Sharing the kinetic energy among the terms of the potential 2r^(3/2) + 0.25r² + r⁶

In the continuum in three dimensions, H = −∇² + V(r) (ħ = 1, mass ½), with V(r) = 2r^(3/2) + 0.25r² + r⁶. Bound the lowest level E for ℓ = 1, ℓ = 3 and ℓ = 5 by splitting H into three one-term problems. Errors, in brackets, are relative to the kinetic energy.

Bounds are rounded outwards (lower ones down, upper ones up), and the scaled levels ε are rounded down. Errors come from the printed numbers.

Give each term a share x of T = −∇². The lowest level of a sum is at least the sum of the lowest levels, which by scaling are 2^(4/7) x^(3/7) ε for 2r^(3/2), 0.5√x ε for 0.25r² and x^(3/4) ε for r⁶. Each ε is the level for coefficients of unit size. It depends on λ, where the centrifugal term is (λ² − ¼)/r². For r², ε = 2 + 2λ. Validated node counts bound ε from below in the other cases. The best shares make ⟨T⟩ equal in the pieces' own ground states. Next, λ²/r² can have its own shares y, so that a piece's kinetic part is proportional to x(−d²/dr² − 1/(4r²)) + yλ²/r², and its own λ is λ√(y/x). The best y make the pieces agree on ⟨1/r²⟩ too. Moments are uncertified, as is a piece's slack, which is its energy in the true state minus its lowest level. Errors are measured from the middle of the true level's interval.

For ℓ = 1, λ = 1.5, and the true level has 10.6117 < E < 10.6118, ⟨T⟩ ≈ 6.80 and ⟨1/r²⟩ ≈ 1.67. With ε = 4.25082, 5 and 8.46549, equal shares give 3.945 + 1.443 + 3.714, or E ≥ 9.10 (22%), and ⟨T⟩ ≈ 5.07, 2.17 and 8.36. Shares 0.2, 0.0339 and 0.7661 give 3.1691 + 0.4603 + 6.9321, or E ≥ 10.561 (0.75%), with ⟨T⟩ ≈ 6.79, 6.79 and 6.79, and ⟨1/r²⟩ ≈ 1.85, 1.81 and 1.61. With both kinds of share:
term | x | y | own λ | ε | level | ⟨1/r²⟩ | share of slack
2r^(3/2) | 0.15 | 0.245 | 1.9170 | 4.86592 | 3.2068 | 1.67 | 75%
0.25r² | 0.027 | 0.0398 | 1.8212 | 5.64234 | 0.4636 | 1.67 | 9%
r⁶ | 0.823 | 0.7152 | 1.3983 | 8.00893 | 6.9203 | 1.67 | 16%
This sums to E ≥ 10.590 (0.32%), so y removes 57% of the error. The radial function r exp(−½(r/b)²) has ⟨H⟩ ≈ 2.5/b² + 3.83537b^(3/2) + 0.625b² + 39.375b⁶. At b = 0.598 that is 6.991 + 1.774 + 0.224 + 1.801, so E ≤ 10.79 (2.6%). The radial function r exp(−½(r/b)^2.6) has ⟨H⟩ ≈ 4.035006/b² + 2.741246b^(3/2) + 0.395736b² + 8.32792b⁶. At b = 0.77 that is 6.80554 + 1.85218 + 0.23463 + 1.73572, so E ≤ 10.629 (0.25%).

For ℓ = 3, λ = 3.5, and the true level has 21.8235 < E < 21.8236, ⟨T⟩ ≈ 14.8 and ⟨1/r²⟩ ≈ 0.882. With ε = 7.10007, 9 and 18.9027, equal shares give 6.59 + 2.60 + 8.29, or E ≥ 17.4 (30%), and ⟨T⟩ ≈ 8.47, 3.90 and 18.7. Shares 0.126, 0.0232 and 0.8508 give 4.3423 + 0.6854 + 16.7454, or E ≥ 21.773 (0.34%), with ⟨T⟩ ≈ 14.8, 14.8 and 14.8, and ⟨1/r²⟩ ≈ 0.951, 0.938 and 0.871. With both kinds of share:
term | x | y | own λ | ε | level | ⟨1/r²⟩
2r^(3/2) | 0.078 | 0.146 | 4.7885 | 8.83347 | 4.3988 | 0.881
0.25r² | 0.016 | 0.0262 | 4.4788 | 10.9575 | 0.6930 | 0.883
r⁶ | 0.906 | 0.8278 | 3.3455 | 18.0056 | 16.7207 | 0.883
This sums to E ≥ 21.812 (0.078%), so y removes 77% of the error. The radial function r³ exp(−½(r/b)^2.6) has ⟨H⟩ ≈ 8.09538/b² + 3.95365b^(3/2) + 0.63378b² + 25.5306b⁶. At b = 0.74 that is 14.7834 + 2.5168 + 0.3471 + 4.1923, so E ≤ 21.840 (0.11%).

For ℓ = 5, λ = 5.5, and the true level has 35.20390 < E < 35.20391, ⟨T⟩ ≈ 24.5 and ⟨1/r²⟩ ≈ 0.653. With ε = 9.76623, 13 and 31.7192, equal shares give 9.06 + 3.75 + 13.91, or E ≥ 26.7 (35%), and ⟨T⟩ ≈ 11.7, 5.63 and 31.3. Shares 0.0909, 0.0176 and 0.8915 give 5.1930 + 0.8623 + 29.1014, or E ≥ 35.156 (0.20%), with ⟨T⟩ ≈ 24.5, 24.5 and 24.5, and ⟨1/r²⟩ ≈ 0.691, 0.685 and 0.649. With both kinds of share:
term | x | y | own λ | ε | level | ⟨1/r²⟩
2r^(3/2) | 0.051 | 0.102 | 7.7782 | 12.6621 | 5.25563 | 0.651
0.25r² | 0.011 | 0.0194 | 7.3041 | 16.6082 | 0.87094 | 0.653
r⁶ | 0.938 | 0.8786 | 5.3230 | 30.5 | 29.07046 | 0.653
This sums to E ≥ 35.1970 (0.028%), so y removes 86% of the error. The radial function r⁵ exp(−½(r/b)^2.7) has ⟨H⟩ ≈ 13.6206/b² + 4.66839b^(3/2) + 0.785323b² + 42.3398b⁶. At b = 0.746 that is 24.4748 + 3.0080 + 0.4370 + 7.2976, so E ≤ 35.218 (0.058%).